Certified correlations of a spin-(½, ½, 3/2) Heisenberg strip with three sites, one square and one pendant spin per cell

Each cell n ∈ ℤ has spins aₙ, bₙ and cₙ of lengths ½, ½ and 3/2 (ħ = 1), and

H = Σₙ [aₙ·bₙ + aₙ·cₙ + cₙ·aₙ₊₂ + aₙ·aₙ₊₁].

Bound the mean of O = cₙ·cₙ₊₁, averaged over n, in every ground state, and then other correlations.

Bounds are rounded outwards (lower ones down, upper ones up). Widths come from the printed bounds.

The spectrum of O runs from −3.75 to 2.25. A matrix-product state of bond dimension χ = 48 has energy at most U = −2.4201 per cell. A ground state of H is a trial state for H + tΣₙO, so if that operator's energy is at least L(t), then t⟨O⟩ ≥ L(t) − U.

For t = 2, that operator is the sum of the translates of

K = a₂·b₂ + a₂·c₂ + c₁·a₃ + a₂·a₃ + 2 c₁·c₂.

The lowest sectors of K begin at −9.5744 for total spin ½, −7.991 for 3/2 and −4.974 for 5/2. So ⟨O⟩ ≥ (−9.575 + 2.4201)/2 ≥ −3.578.

Averaged over translations, any state's density matrix on the consecutive sites b₁, c₁, a₂, b₂, c₂, a₃, b₃, c₃, a₄ (written b₁…a₄) has equal marginals on its first and last six spins. Minimizing the energy over all such matrices, at round values of t picked with hindsight from the optimization below, gives:

t | L(t) | ⟨O⟩
−0.1 | −2.3444 | ≤ −0.757
−0.05 | −2.3297 | ≤ −1.808
−0.02 | −2.40786 | ≤ −0.612
0.5 | −3.813 | ≥ −2.786
1 | −5.202 | ≥ −2.782
2 | −8.030 | ≥ −2.805

With t optimized for each side, and shown rounded, the interval closes as follows. Each row rests on separate certificates, which are not printed. Widths are fractions of the operator's spectral range.

best cluster tried of each length, by L(0) | L(0) | best t (lower, upper) | ⟨O⟩ | width | time
c₁…a₃ | −2.917 | 2.826, −1.4 | −3.557 to 2.137 | 95% | 0.09 s
c₁…b₃ | −2.882 | 2.826, −0.94 | −3.557 to 2.079 | 94% | 0.1 s
c₁…c₃ | −2.50001 | 2.98, −0.05955 | −2.932 to −1.390 | 26% | 0.5 s
c₁…a₄ | −2.469 | 1.25, −0.05548 | −2.828 to −1.798 | 17% | 0.8 s
b₁…a₄ | −2.461 | 0.73, −0.0562 | −2.779 to −1.875 | 15% | 4 s

Without any U, b₁…a₄ allows −3.001 to 2.25; with U = −1.99999 (χ = 1), −2.937 to 2.207; with U = −2.258 (χ = 2), −2.880 to 0.668; with U = −2.411 (χ = 4), −2.790 to −1.715; with U = −2.4159 (χ = 8), −2.784 to −1.801.

The same method bounds other means. The last two columns, from the density matrix that gives L(0) and from the trial state, are uncertified.

operator | spectral range | proved on b₁…a₄ | width | at L(0) | trial state
aₙ·bₙ | 1 | −0.412 to −0.218 | 19% | −0.318 | −0.322
aₙ·cₙ | 2 | −1.073 to −0.798 | 14% | −0.948 | −0.930
aₙ·aₙ₊₁ | 1 | −0.318 to −0.176 | 14% | −0.252 | −0.238
bₙ·cₙ | 2 | 0.568 to 0.75 | 9.1% | 0.735 | 0.733
cₙ·aₙ₊₁ | 2 | 0.567 to 0.75 | 9.2% | 0.727 | 0.676
bₙ·aₙ₊₁ | 1 | 0.154 to 0.25 | 9.6% | 0.242 | 0.223
cₙ·bₙ₊₁ | 2 | −1.139 to −0.516 | 31% | −0.904 | −0.792
bₙ·bₙ₊₁ | 1 | −0.433 to −0.067 | 37% | −0.314 | −0.268
cₙ·cₙ₊₁ | 6 | −2.779 to −1.875 | 15% | −2.626 | −2.312

These averages over n have consequences. The spins aₙ and cₙ are entangled for at least some n, as −0.798 < −0.75, the limit for separable states.